The order of the levels of a string-breaking potential for bottomonium

In the continuum in three dimensions, H = −0.2∇² + V(r), in GeV and GeV⁻¹, for two quarks of mass 5, with V(r) = −0.5/r + 2(1 − e^(−0.1r)). A level's label starts with its number of radial nodes plus one. In what order do the lowest levels come, and how short a proof does each step have?

Bounds are rounded outwards (lower ones down, upper ones up), and each staircase's heights away from the curve that it bounds, sometimes with an extra margin. Gaps between levels come from the printed numbers.

At a fixed energy ε, w = √r times the radial function obeys w″ = Qw in the variable ln r, with Q = (ℓ + ½)² + 5r²(V − ε). By Sturm's theorem its zeros count the sector's levels below ε, and raising Q can only remove zeros. So a staircase above Q can prove that one level is below ε, and a staircase below Q that the next is above. The table lists consecutive levels from a validated integration, with the running number of states, not counting spin. It then gives the gap to the next level, between the middles of their intervals and relative to the lower one's binding energy below V(∞) = 2, a separating ε, and the fewest steps found for the two staircases, with at most 60 each and round radii.

level | E between | states | gap | ε | steps
1s | −0.117 and −0.116 | 1 | 22% | 0.2 | 5 + 3
1p | 0.3474 and 0.3475 | 4 | 5.1% | 0.39 | 14 + 25
2s | 0.4319 and 0.4320 | 5 | 9.1% | 0.53 | 13 + 6
1d | 0.5749 and 0.5750 | 10 | 5.9% | 0.62 | 10 + 16
2p | 0.6595 and 0.6596 | 13 | 5.1% | 0.69 | 27 + 36
3s | 0.7277 and 0.7278 | 14 | 1.1% | – | none found
1f | 0.7422 and 0.7423 | 21 | 5.9% | 0.78 | 10 + 14
2d | 0.8170 and 0.8171 | 26 | 5.3% | 0.85 | 20 + 6
1g | 0.8796 and 0.8797 | 35 | – | – | –

Two of these pairs of staircases are written out below. On a step of height ±k², let a be k times its length in ln r. Then y = w′/w becomes k(y + k tanh a)/(k + y tanh a) for +k², and k(y − k tan a)/(k + y tan a) for −k². A finite first step starts w at y = k, and the last step adds a zero if it's entered with y < −k. A wall is an infinitely high step, which starts w at zero or ends the count. Each row gives the radius where a step ends, its height (proved in interval arithmetic), a, the new y and the zeros so far. The proof itself uses unrounded a and y.

For 1d < 0.62, Q = 6.25 − 2.5r + 6.9r² − 10r²e^(−0.1r), and a staircase above Q must give at least one zero:
r | height | a | y | zeros
0.96 | 6.26 | – | 2.502 | 0
1.35 | 1.84 | 0.4625 | 1.719 | 0
1.7 | −0.47 | 0.1580 | 1.150 | 0
2 | −2.44 | 0.2539 | 0.6252 | 0
2.35 | −3.89 | 0.3181 | −0.02191 | 0
3.3 | −5.14 | 0.7697 | −2.240 | 0
3.9 | −1.53 | 0.2066 | −4.029 | 0
4.6 | 7.18 | 0.4423 | −7.770 | 0
6.2 | 49.21 | 2.094 | 12.95 | 1
∞ | wall | – | – | 1

For 2p > 0.62, Q = 2.25 − 2.5r + 6.9r² − 10r²e^(−0.1r), and a staircase below Q must give at most one zero:
r | height | a | y | zeros
0.34 | 1.08 | – | 1.039 | 0
0.5 | 0.34 | 0.2249 | 0.8379 | 0
0.64 | −0.37 | 0.1502 | 0.6172 | 0
0.76 | −1.02 | 0.1736 | 0.3976 | 0
0.88 | −1.7 | 0.1911 | 0.1372 | 0
1 | −2.4 | 0.1980 | −0.1707 | 0
1.15 | −3.29 | 0.2535 | −0.6566 | 0
1.3 | −4.18 | 0.2507 | −1.286 | 0
1.5 | −5.35 | 0.3310 | −2.572 | 0
1.75 | −6.71 | 0.3993 | −6.308 | 0
3.6 | −9.92 | 2.272 | −0.7640 | 1
4 | −7.75 | 0.2933 | −1.750 | 1
4.4 | −4.61 | 0.2046 | −2.642 | 1
4.9 | 0.14 | 0.04027 | −3.671 | 1
5.6 | 8.57 | 0.3909 | −4.840 | 1
∞ | 25.5 | – | k ≈ 5.050 | 1

For 1f < 0.78, Q = 12.25 − 2.5r + 6.1r² − 10r²e^(−0.1r), and a staircase above Q must give at least one zero:
r | height | a | y | zeros
1.4 | 12.26 | – | 3.501 | 0
1.9 | 3.67 | 0.5850 | 2.299 | 0
2.25 | −0.33 | 0.09713 | 1.614 | 0
2.6 | −2.91 | 0.2466 | 0.9563 | 0
3 | −5.13 | 0.3241 | 0.1711 | 0
4.1 | −7.01 | 0.8271 | −2.529 | 0
4.7 | −2.81 | 0.2289 | −4.503 | 0
5.5 | 8.5 | 0.4583 | −9.627 | 0
7.4 | 66.52 | 2.420 | 9.879 | 1
∞ | wall | – | – | 1

For 2d > 0.78, Q = 6.25 − 2.5r + 6.1r² − 10r²e^(−0.1r), and a staircase below Q must give at most one zero:
r | height | a | y | zeros
0.79 | 2.3 | – | 1.517 | 0
1.05 | 0.4 | 0.1799 | 1.142 | 0
1.25 | −1.2 | 0.1910 | 0.7740 | 0
1.45 | −2.8 | 0.2484 | 0.3129 | 0
1.65 | −4.4 | 0.2710 | −0.2592 | 0
1.85 | −6 | 0.2802 | −0.9945 | 0
2.05 | −7.5 | 0.2811 | −1.995 | 0
2.35 | −9.6 | 0.4232 | −4.774 | 0
4.3 | −14.2 | 2.277 | −0.1425 | 1
4.8 | −12 | 0.3811 | −1.556 | 1
5.3 | −7.8 | 0.2767 | −2.791 | 1
5.8 | −1 | 0.09015 | −3.853 | 1
6.6 | 8.6 | 0.3789 | −5.323 | 1
∞ | 30.3 | – | k ≈ 5.505 | 1